Certified correlations of a spin-(1, ½, 1, ½, ½) Heisenberg strip with five sites, one triangle, one square and one pendant spin per cell

Each cell n ∈ ℤ has spins aₙ, bₙ, cₙ, dₙ and fₙ of lengths 1, ½, 1, ½ and ½ (ħ = 1), and

H = Σₙ [−aₙ·bₙ − aₙ·cₙ − aₙ·dₙ − dₙ·aₙ₊₁ − bₙ·cₙ + 0.5 (cₙ·aₙ₊₁ + dₙ·fₙ)].

Bound the mean of O = aₙ·dₙ, averaged over n, in every ground state, and then other correlations.

Bounds, including those on probabilities, are rounded outwards (lower ones down, upper ones up). Widths and probabilities come from the printed bounds.

The spectrum of O runs from −1 to 0.5. A matrix-product state of bond dimension χ = 48 has energy at most U = −3.2017 per cell. A ground state of H is a trial state for H + tΣₙO, so if that operator's energy is at least L(t), then t⟨O⟩ ≥ L(t) − U.

For t = 0.5, that operator is the sum of the translates of

K = −a₁·b₁ − a₁·c₁ − 0.5 a₁·d₁ − d₁·a₂ − b₁·c₁ + 0.5 c₁·a₂ + 0.5 d₁·f₁.

The lowest sectors of K begin at −2.786 for total spin ½, −3.284 for 3/2 and −3.067 for 5/2. So ⟨O⟩ ≥ (−3.284 + 3.2017)/0.5 ≥ −0.165.

For t = −2, take

K = −a₁·b₁ − a₁·c₁ − 3 a₁·d₁ − d₁·a₂ − b₁·c₁ + 0.5 c₁·a₂ + 0.5 d₁·f₁.

The lowest sectors of K begin at −4.058 for total spin 3/2, −4.054 for 5/2 and −3.746 for 7/2. So ⟨O⟩ ≤ (−4.058 + 3.2017)/(−2) ≤ 0.429.

Averaged over translations, any state's density matrix on the consecutive sites c₁, d₁, f₁, a₂, b₂, c₂, d₂, f₂, a₃ (written c₁…a₃) has equal marginals on its first and last four spins. Minimizing the energy over all such matrices, at round values of t picked with hindsight from the optimization below, gives:

t | L(t) | ⟨O⟩
−1 | −3.562 | ≤ 0.361
−0.5 | −3.373 | ≤ 0.343
−0.2 | −3.2800 | ≤ 0.392
0.1 | −3.2182 | ≥ −0.165
0.2 | −3.2090 | ≥ −0.037
0.5 | −3.236 | ≥ −0.069

With t optimized for each side (in places only coarsely), and shown rounded, the interval closes as follows. Each row rests on separate certificates, which are not printed. Widths are fractions of the operator's spectral range.

best cluster tried of each length, by L(0) | L(0) | best t found (lower, upper) | ⟨O⟩ | width | time
a₁…a₂ | −3.321 | 0.54, −1.48 | −0.161 to 0.426 | 39% | 1 s
a₁…b₂ | −3.288 | 0.498, −1.05 | −0.125 to 0.417 | 36% | 0.4 s
a₁…c₂ | −3.273 | 0.4076, −1.01 | −0.088 to 0.409 | 33% | 1 s
c₁…a₃ | −3.235 | 0.2705, −0.495 | −0.024 to 0.342 | 24% | 4 s

Without any U, c₁…a₃ allows −1 to 0.5; with U = −2.945 (χ = 1), −0.469 to 0.496; with U = −3.058 (χ = 2), −0.333 to 0.469; with U = −3.161 (χ = 4), −0.145 to 0.401; with U = −3.188 (χ = 8), −0.071 to 0.366.

The same method bounds other means. The last two columns, from the density matrix that gives L(0) and from the trial state, are uncertified.

operator | spectral range | proved on c₁…a₃ | width | at L(0) | trial state
aₙ·bₙ | 1.5 | 0.427 to 0.5 | 4.9% | 0.481 | 0.480
aₙ·cₙ | 3 | 0.793 to 0.978 | 6.2% | 0.908 | 0.915
aₙ·dₙ | 1.5 | −0.024 to 0.342 | 24% | 0.185 | 0.178
dₙ·aₙ₊₁ | 1.5 | −0.020 to 0.344 | 24% | 0.195 | 0.163
bₙ·cₙ | 1.5 | 0.442 to 0.5 | 3.9% | 0.490 | 0.492
cₙ·aₙ₊₁ | 3 | −1.595 to −1.015 | 19% | −1.365 | −1.322
dₙ·fₙ | 1 | −0.734 to −0.402 | 33% | −0.587 | −0.629
cₙ·dₙ | 1.5 | −0.251 to 0.190 | 29% | −0.015 | −0.004
fₙ·aₙ₊₁ | 1.5 | −0.503 to 0.063 | 38% | −0.218 | −0.161

These averages over n have consequences, such as the following. The spins aₙ and bₙ add up to ½ with mean probability 0.0 to 4.9%. The spins aₙ and dₙ add up to ½ with mean probability 10.5 to 35.0%. The spins dₙ and aₙ₊₁ add up to ½ with mean probability 10.4 to 34.7%. The spins bₙ and cₙ add up to ½ with mean probability 0.0 to 3.9%. The signs of ⟨aₙ·dₙ⟩, ⟨dₙ·aₙ₊₁⟩, ⟨cₙ·dₙ⟩ and ⟨fₙ·aₙ₊₁⟩ stay open.